# Onsager's bound, improved by the squares of the random-phase approximation: 8 electrons in 6 orbitals of cis-diazene

cis-diazene (H₂N₂, SMILES [H]/N=N\[H], with its heavy atoms numbered from the left). Bond lengths in Å: N2–N3 1.20; N3–H4 1.04. We keep 8 electrons in 6 localized RHF/cc-pVDZ orbitals, and freeze the other 8. Filled in the mean field: 1 = σ(N3–H4), 2 = sp(N2), 3 = sp(N3), 4 = π(N2–N3). Empty: 5 = π*(N2–N3), 6 = σ*(N3–H4). The exchange integrals (pq|pq) listed below are rounded up, to keep the repulsion positive.

H = Σ h_pq E_pq + ½ Σ (pq|rs) (E_pq E_rs − δ_qr E_ps), where E_pq = a†_p↑ a_q↑ + a†_p↓ a_q↓. It is defined by these rounded integrals, in units of 5 millihartree, with h_pq = h_qp and (pq|rs) = (qp|rs) = (rs|pq). Any others are zero.
h11 = −803, h22 = −692, h33 = −783, h44 = −747, h55 = −710, h66 = −591, h12 = 27, h13 = −35, h16 = −120, h23 = −13, h26 = −1, h36 = 4, h45 = 48
(11|11) = 154, (11|22) = 56, (11|33) = 104, (11|44) = 87, (11|55) = 92, (11|66) = 135, (22|22) = 156, (22|33) = 63, (22|44) = 95, (22|55) = 102, (22|66) = 56, (33|33) = 156, (33|44) = 95, (33|55) = 102, (33|66) = 100, (44|44) = 107, (44|55) = 110, (44|66) = 82, (55|55) = 118, (55|66) = 87, (66|66) = 130
(12|12) = 1, (13|13) = 6, (14|14) = 5, (15|15) = 6, (16|16) = 34, (23|23) = 1, (24|24) = 7, (25|25) = 10, (26|26) = 3, (34|34) = 7, (35|35) = 10, (36|36) = 7, (45|45) = 35, (46|46) = 3, (56|56) = 4
(11|13) = 5, (11|16) = 12, (11|23) = 1, (11|26) = −7, (11|36) = 8, (11|45) = −26, (22|12) = −2, (22|13) = −3, (22|16) = 9, (22|23) = −1, (22|26) = 12, (22|36) = −5, (22|45) = 31, (33|12) = −2, (33|13) = 6, (33|16) = 29, (33|23) = −1, (33|26) = −2, (33|36) = −3, (33|45) = −31, (44|12) = −3, (44|16) = 19, (44|23) = 1, (44|26) = 2, (44|36) = −3, (55|12) = −3, (55|13) = 2, (55|16) = 23, (55|26) = 3, (55|36) = −1, (66|13) = 3, (66|16) = 5, (66|26) = −7, (66|36) = 6, (66|45) = −23
(12|13) = 1, (12|16) = −3, (12|36) = 1, (13|16) = 3, (13|36) = 5, (13|45) = −4, (14|15) = −5, (14|25) = 1, (14|34) = 2, (14|35) = −3, (14|46) = 2, (14|56) = −3, (15|25) = −1, (15|34) = −3, (15|35) = 4, (15|46) = −3, (15|56) = 4, (16|26) = 1, (16|36) = −2, (16|45) = −10, (24|25) = 7, (24|35) = −1, (24|56) = 1, (25|34) = 1, (25|35) = −2, (25|46) = 1, (26|36) = −1, (26|45) = 6, (34|35) = −7, (34|46) = 1, (34|56) = −2, (35|46) = −2, (35|56) = 2, (36|45) = −2, (46|56) = −3

Proved bounds are rounded outwards, the gaps between them come from the printed numbers, and a number after “at most” is rounded up. Means, estimates and other approximate numbers below are rounded one at a time, so a list of them can miss its exact total in the last digit, and one that shows as zero may just be small. The bounds and gains that are used to compare choices come from unrounded coefficients, so a proof with rounded ones can differ from them. Choices that are combined are tuned again together, so their gains do not simply add.

The aim is to bound the lowest energy E of 8 electrons from below, by writing H as nonnegative operators plus a one-electron operator. Write E12 for E_pq with p = 1 and q = 2, n1 = E11, T12 = E12 + E21 and |A|² = A†A.

## The repulsion as a sum of squares

Measure the densities from their mean-field values: δn1 = n1 − 2, δn2 = n2 − 2, δn3 = n3 − 2, δn4 = n4 − 2, δn5 = n5 and δn6 = n6. Let X_pq be δn_p for p = q and T_pq for p < q, and W = ½ Σ (pq|rs) X_pq X_rs, summed over p ≤ q and r ≤ s. Then H − W = Σ h_pq E_pq + J − S. Here J is the mean field's Hartree potential less its Hartree energy, and S = ½ Σ (pr|rq) E_pq is the self-interaction:
J = −3146 + 802 n1 + 740 n2 + 836 n3 + 768 n4 + 812 n5 + 746 n6 − 14 T12 + 16 T13 + 138 T16 + 10 T26 − 6 T36 − 52 T45
S = 103 n1 + 89 n2 + 93.5 n3 + 82 n4 + 91.5 n5 + 90.5 n6 − T12 + 7.5 T13 + 14 T16 − 2 T23 + T26 + 4.5 T36 − 4 T45

Completing the square in each X in turn (a Cholesky factorization) writes W as a sum of squares of Hermitian operators, whose weights are all positive: δn1 77, δn2 68, δn3 41, δn4 10, δn5 2.1, δn6 5.3, T12 0.40, T13 1.7, T14 2.5, T15 0.50, T16 6.4, T23 0.33, T24 3.5, T25 1.4, T26 0.32, T34 2.5, T35 1.3, T36 0.32, T45 5.5, T46 0.39, T56 0.079. Dropping W, as Onsager did, leaves
H ≥ −3146 − 104 n1 − 41 n2 − 40.5 n3 − 61 n4 + 10.5 n5 + 64.5 n6 + 14 T12 − 26.5 T13 + 4 T16 − 11 T23 + 8 T26 − 6.5 T36
A one-electron operator is least when the lowest eigenvectors of its matrix are filled with two electrons each. Its eigenvalues, rounded down, are −114.86, −61, −51.01, −21.06, 10.5 and 65.91, so E ≥ −3146 − 2·114.86 − 2·61 − 2·51.01 − 2·21.06 = −3641.86. Here and below, weights and slacks are shown rounded, but the weights' signs and the bounds on the eigenvalues were checked in exact arithmetic.

## A trial state

H is small enough to diagonalize numerically, so we use the ground state and its energy to choose a short trial state, allowing up to seven configurations and 26 determinants in all. For an upper bound, mix these configurations, where |↑22↓↑↓⟩ means a†_1↑ a†_2↑ a†_2↓ a†_3↑ a†_3↓ a†_4↓ a†_5↑ a†_6↓ acting on the vacuum, and so on:
φ1 = |222200⟩
φ2 = |222020⟩
φ3 = |022202⟩
φ4 = |↑22↑↓↓⟩ − 2|↑22↓↑↓⟩ + |↑22↓↓↑⟩ + |↓22↑↑↓⟩ − 2|↓22↑↓↑⟩ + |↓22↓↑↑⟩
φ5 = |202220⟩
φ6 = |220220⟩
φ7 = |022022⟩
The determinant |222200⟩ has the energy −2·803 − 2·692 − 2·783 − 2·747 + 154 + 156 + 156 + 107 + 4·56 + 4·104 + 4·87 + 4·63 + 4·95 + 4·95 − 2·1 − 2·6 − 2·5 − 2·1 − 2·7 − 2·7 = −3531. By the Slater–Condon rules, the lower triangle of ⟨φi|H + 3531|φj⟩ is
φ1: 0
φ2: 35, 147
φ3: 34, 0, 362
φ4: −60, −42, −42, 3408
φ5: 10, 7, 0, 0, 202
φ6: 10, 7, 0, 0, 1, 202
φ7: 0, 34, 35, −60, 0, 0, 509
Take ψ = 200 φ1 − 43 φ2 − 18 φ3 + 3 φ4 − 8 φ5 − 8 φ6 + 4 φ7. Then ⟨ψ|H + 3531|ψ⟩ = −522081 and ⟨ψ|ψ⟩ = 42425, so E ≤ −3531 − 522081/42425 ≤ −3543.30.

## Where the slack is

Dropping W treats every X as if it could stay at zero. But in |222200⟩ a transition density T_ia, from an orbital i to an emptier orbital a, has ⟨T_ia²⟩ = n_i − n_a, so the loss should be near ½ Σ (n_i − n_a)(ia|ia) = 6 + 34 + 10 + 3 + 10 + 7 + 35 + 3 = 108. The bounds are in fact about 98.56 apart, of which ⟨W⟩ in ψ is 85.79, and 12.77 is the one-electron operator's mean in ψ above its minimum.

## Squares that nearly vanish on the ground state

The de-excitation E_ia gives zero on the mean-field state, so a square built around it wastes little. With a little T_ia added, w E_ia + c T_ia = (w + c) E_ia + c E_ai has the form of an annihilation operator of the random-phase approximation. For any C = Σ c_pq X_pq and w > 0,
|w E_ia + C|²/w = w E_ai E_ia + ½ (T_ia C + C T_ia) + C²/w + ½ [E_ai − E_ia, C].
The two middle terms come out of W. The commutator is a one-electron operator, by [E_pq, E_rs] = δ_qr E_ps − δ_ps E_rq. The first term has to be paid for by the gap between the two orbitals' levels, which are the coefficients of n_i and n_a in the bound on H above. The operator E_ai E_ia is at most 2, and vanishes if a is empty or i is full, so for any split w = u + v with u, v ≥ 0,
2u (2 − n_i) + 2v n_a − w E_ai E_ia ≥ 0.
Subtracting this from H raises level i by 2u and lowers level a by 2v. For an estimate take C = c T_ia alone. It uses up the term ½ K T_ia² of W, where K = (ia|ia), when c + c²/w = K/2, and its commutator c (n_a − n_i) then gains c for each electron that i has more than a. The levels meet when 2w + 2c reaches their gap Δ, which gives c = KΔ/(2K + 2Δ).

| excitation i → a | K | Δ | c | w | estimated gain |
| --- | --- | --- | --- | --- | --- |
| 1 → 5 | 6 | 114.5 | 2.85 | 54.4 | 5.7 |
| 1 → 6 | 34 | 168.5 | 14.15 | 70.1 | 28.3 |
| 2 → 5 | 10 | 51.5 | 4.2 | 21.6 | 8.4 |
| 2 → 6 | 3 | 105.5 | 1.46 | 51.3 | 2.9 |
| 3 → 5 | 10 | 51 | 4.2 | 21.3 | 8.4 |
| 3 → 6 | 7 | 105 | 3.3 | 49.2 | 6.6 |
| 4 → 5 | 35 | 71.5 | 11.75 | 24.0 | 23.5 |
| 4 → 6 | 3 | 125.5 | 1.46 | 61.3 | 2.9 |

Excitations that share an orbital have to share its distance from the Fermi level, so begin with the best set that share none, leaving out any that gains under a tenth as much as the largest. That is 1 → 6 and 4 → 5, for an estimated gain of 51.8. Once T_ia² is used up, W can stay positive only if its other terms with T_ia go too. So each further X_pq enters C with about (ia|pq)/(1 + 2c/w), less whatever any other squares already take of that coupling. Since all the levels have to fit around one Fermi level, we take w and its split into u and v from a numerical optimization of every coefficient, and then tune them to suit this rule for C.

For 1 → 6 take u = 31 and v = 2.7:
124 − 62 n1 + 5.4 n6 − 33.7 E61E16 ≥ 0
|33.7 E16 + C16|²/33.7 ≥ 0, with C16 = 12.29 T16 + 5.5 δn1 + 7 δn2 + 15.2 δn3 + 11.1 δn4 + 13.4 δn5 + 1.6 δn6 − 1.8 T12 + 1.5 T13 + 0.9 T26 − 1.3 T36 − 3.19 T45
½ [E61 − E16, C16] = −12.29 n1 + 12.29 n6 − 0.45 T12 + 0.65 T13 + 1.95 T16 − 0.9 T26 + 0.75 T36

For 4 → 5 take u = 24 and v = 0:
96 − 48 n4 − 24 E54E45 ≥ 0
|24 E45 + C45|²/24 ≥ 0, with C45 = 11.59 T45 − 12.7 δn1 + 16.4 δn2 − 14.3 δn3 + 1.1 δn4 + 1.3 δn5 − 11.5 δn6 − 0.2 T12 − 1.9 T13 − 2.28 T16 + 3.1 T26 − 1.1 T36
½ [E54 − E45, C45] = −11.59 n4 + 11.59 n5 − 0.1 T45

Subtract all these nonnegative operators from H. An exact Cholesky factorization confirms that what remains of W is still a sum of squares. Its terms in the T_ia² are roughly
3.0 T15² + 0.011 T16² + 5.0 T25² + 1.1 T26² + 5.0 T35² + 3.4 T36² + 0.011 T45² + 1.5 T46²
Dropping it leaves
H ≥ −3366 − 29.71 n1 − 41 n2 − 40.5 n3 − 1.41 n4 − 1.09 n5 + 46.81 n6 + 14.45 T12 − 27.15 T13 + 2.05 T16 − 11 T23 + 8.9 T26 − 7.25 T36 + 0.1 T45
Its eigenvalues, rounded down, are −63.02, −49.23, −1.44, −1.23, −1.07 and 49.05, so E ≥ −3366 − 2·63.02 − 2·49.23 − 2·1.44 − 2·1.23 = −3595.84.

The lower bound is at most 52.54 below the upper bound. Evaluating each nonnegative part in ψ shows where that slack lies.

| part | slack |
| --- | --- |
| the bound on E61E16 | 0.58 |
| the square for 1 → 6 | 4.05 |
| the bound on E54E45 | 2.14 |
| the square for 4 → 5 | 2.28 |
| what remains of W | 37.19 |
| the one-electron part | 6.29 |
| rounding of the total and of the rows above | 0.01 |

## What to add next

- A square for another excitation takes its exchange integral out of W, but competes for the same gaps.
- The bound on E_ai E_ia is loose when both electrons have moved from i to a. Squares of pair operators can put that slack to use. A plain square leaves a loss of K − 2c = K²/(K + Δ), which is roughly twice the pair's true correlation energy, so they should win back about half of that.
- Any sum q of the δn is an integer, so q(q + 1) ≥ 0 and q(q − 1) ≥ 0. Subtracting a multiple of the first spends some of W to lower those orbitals' levels, and of the second to raise them, which can leave more room for u and v.
- A leftover term in T_ia lets the one-electron part mix i and a without paying any repulsion. Centring the squares on another density adds that density's potential, which can cancel the term.

With every coefficient optimized numerically, the inequalities used so far would give about −3595.60. The table has a selection of candidates. Of the other excitations, we try only the five with the largest estimated gains. The last column is how much each candidate would add to that, optimized in the same way (computed, not proved).

| candidate | evidence | gain |
| --- | --- | --- |
| a square for 1 → 5 | what remains of W's T15² term is 5.7 in ψ, and level 5 is now 28.6 above level 1 | 1.72 |
| a square for 2 → 5 | what remains of W's T25² term is 8.8 in ψ, and level 5 is now 39.9 above level 2 | 3.62 |
| a square for 3 → 5 | what remains of W's T35² term is 8.8 in ψ, and level 5 is now 39.4 above level 3 | 3.28 |
| a square for 3 → 6 | what remains of W's T36² term is 6.7 in ψ, and level 6 is now 87.3 above level 3 | 5.53 |
| a square for 4 → 6 | what remains of W's T46² term is 2.8 in ψ, and level 6 is now 48.2 above level 4 | 1.39 |
| pair squares for 1 → 6 | ½ K²/(K + Δ) ≈ 2.85 | 2.96 |
| pair squares for 4 → 5 | ½ K²/(K + Δ) ≈ 5.75 | 3.10 |
| a downward shift of levels 4 and 5 | now at −1.4 and −1.1 | 0.00 |
| an upward shift of levels 4 and 5 | now at −1.4 and −1.1 | 0.69 |
| new centres | T26 has the coefficient 8.9, and level 6 is now 87.8 above level 2 | 2.38 |

Go through the best candidates in order of gain, keeping each that still adds enough to those already kept, up to three now and two more in a second and last round. What counts as enough is set afresh in each round, from its best gain and the distance to the upper bound. Take a square for 3 → 6, a square for 2 → 5 and a square for 3 → 5, for a bound of about −3583.00.

After that the others would add: a square for 1 → 5, 1.03; a square for 4 → 6, 1.17; pair squares for 1 → 6, 3.06; pair squares for 4 → 5, 2.60; a downward shift of levels 4 and 5, 0.00; an upward shift of levels 4 and 5, 2.52; new centres, 3.82. None of these is much more than a tenth of the distance to the upper bound, so stop there.

## The improved proof

Start again from Onsager's form of H, with new weights and with operators D in place of the C. The weights are found as before, and the D follow the same rule as the C. With that rule and the rounding, the proof can fall short of the optimized bound.

For 1 → 6 take u = 17 and v = 6.8:
68 − 34 n1 + 13.6 n6 − 23.8 E61E16 ≥ 0
|23.8 E16 + D16|²/23.8 ≥ 0, with D16 = 11.32 T16 + 5 δn1 + 6.3 δn2 + 13.2 δn3 + 9.8 δn4 + 11.9 δn5 + 1.4 δn6 − 1.5 T12 + 1.5 T13 + 0.8 T26 − 0.9 T36 − 2.65 T45
½ [E61 − E16, D16] = −11.32 n1 + 11.32 n6 − 0.4 T12 + 0.45 T13 + 1.8 T16 − 0.75 T26 + 0.75 T36

For 4 → 5 take u = 21 and v = 0:
84 − 42 n4 − 21 E54E45 ≥ 0
|21 E45 + D45|²/21 ≥ 0, with D45 = 11.2 T45 − 11.9 δn1 + 15.6 δn2 − 13.6 δn3 + δn4 + 1.3 δn5 − 10.9 δn6 − 0.1 T12 − 1.7 T13 − 2.34 T16 + 3 T26 − 0.84 T36
½ [E54 − E45, D45] = −11.2 n4 + 11.2 n5 − 0.15 T45

For 3 → 6 take u = 0 and v = 6.6:
13.2 n6 − 6.6 E63E36 ≥ 0
|6.6 E36 + D36|²/6.6 ≥ 0, with D36 = 2.48 T36 + 4.2 δn1 − 1.9 δn2 − 1.8 δn3 − 1.2 δn4 + 3 δn6 + 0.5 T12 + 2.8 T13 − 0.25 T16 − 0.4 T26 − 0.26 T45
½ [E63 − E36, D36] = −2.48 n3 + 2.48 n6 + 0.125 T13 + 1.4 T16 + 0.2 T23 − 2.4 T36

For 2 → 5 take u = 3.4 and v = 0:
13.6 − 6.8 n2 − 3.4 E52E25 ≥ 0
|3.4 E25 + D25|²/3.4 ≥ 0, with D25 = 2.73 T25 + 0.3 T14 − 0.3 T15 + 2.7 T24 + 0.2 T34 − 0.42 T35 + 0.3 T46 + 0.1 T56
½ [E52 − E25, D25] = −2.73 n2 + 2.73 n5 + 0.15 T12 + 0.21 T23 − 0.05 T26 + 1.35 T45

For 3 → 5 take u = 2.5 and v = 0:
10 − 5 n3 − 2.5 E53E35 ≥ 0
|2.5 E35 + D35|²/2.5 ≥ 0, with D35 = 2.45 T35 − T14 + 1.3 T15 − 0.1 T24 − 0.31 T25 − 2.3 T34 − 0.6 T46 + 0.7 T56
½ [E53 − E35, D35] = −2.45 n3 + 2.45 n5 − 0.65 T13 + 0.155 T23 − 0.35 T36 − 1.15 T45

Subtract all these nonnegative operators from H. An exact Cholesky factorization confirms that what remains of W is still a sum of squares. Its terms in the T_ia² are roughly
2.3 T15² + 0.026 T16² + 0.040 T25² + 1.0 T26² + 0.097 T35² + 0.020 T36² + 0.021 T45² + 1.3 T46²
Dropping it leaves
H ≥ −3321.6 − 58.68 n1 − 31.47 n2 − 30.57 n3 − 7.8 n4 − 5.88 n5 + 23.9 n6 + 14.25 T12 − 26.425 T13 + 0.8 T16 − 11.565 T23 + 8.8 T26 − 4.5 T36 − 0.05 T45
Its eigenvalues, rounded down, are −75.64, −41.78, −7.81, −5.96, −5.88 and 26.54, so E ≥ −3321.6 − 2·75.64 − 2·41.78 − 2·7.81 − 2·5.96 = −3583.98.

The lower bound is at most 40.68 below the upper bound. Evaluating each nonnegative part in ψ shows where that slack lies.

| part | slack |
| --- | --- |
| the bound on E61E16 | 0.41 |
| the square for 1 → 6 | 5.67 |
| the bound on E54E45 | 1.87 |
| the square for 4 → 5 | 2.75 |
| the bound on E63E36 | 0.25 |
| the square for 3 → 6 | 2.00 |
| the bound on E52E25 | 0.01 |
| the square for 2 → 5 | 3.93 |
| the bound on E53E35 | 0.01 |
| the square for 3 → 5 | 5.79 |
| what remains of W | 10.79 |
| the one-electron part | 7.20 |

## Result

So −3583.98 ≤ E ≤ −3543.30 is proved for this Hamiltonian. The window is 40.68 wide (about 203 millihartree), against the 12.3 by which the upper bound lies below the mean-field determinant. Diagonalizing in floating point gives E ≈ −3544.43, which isn't part of the proof.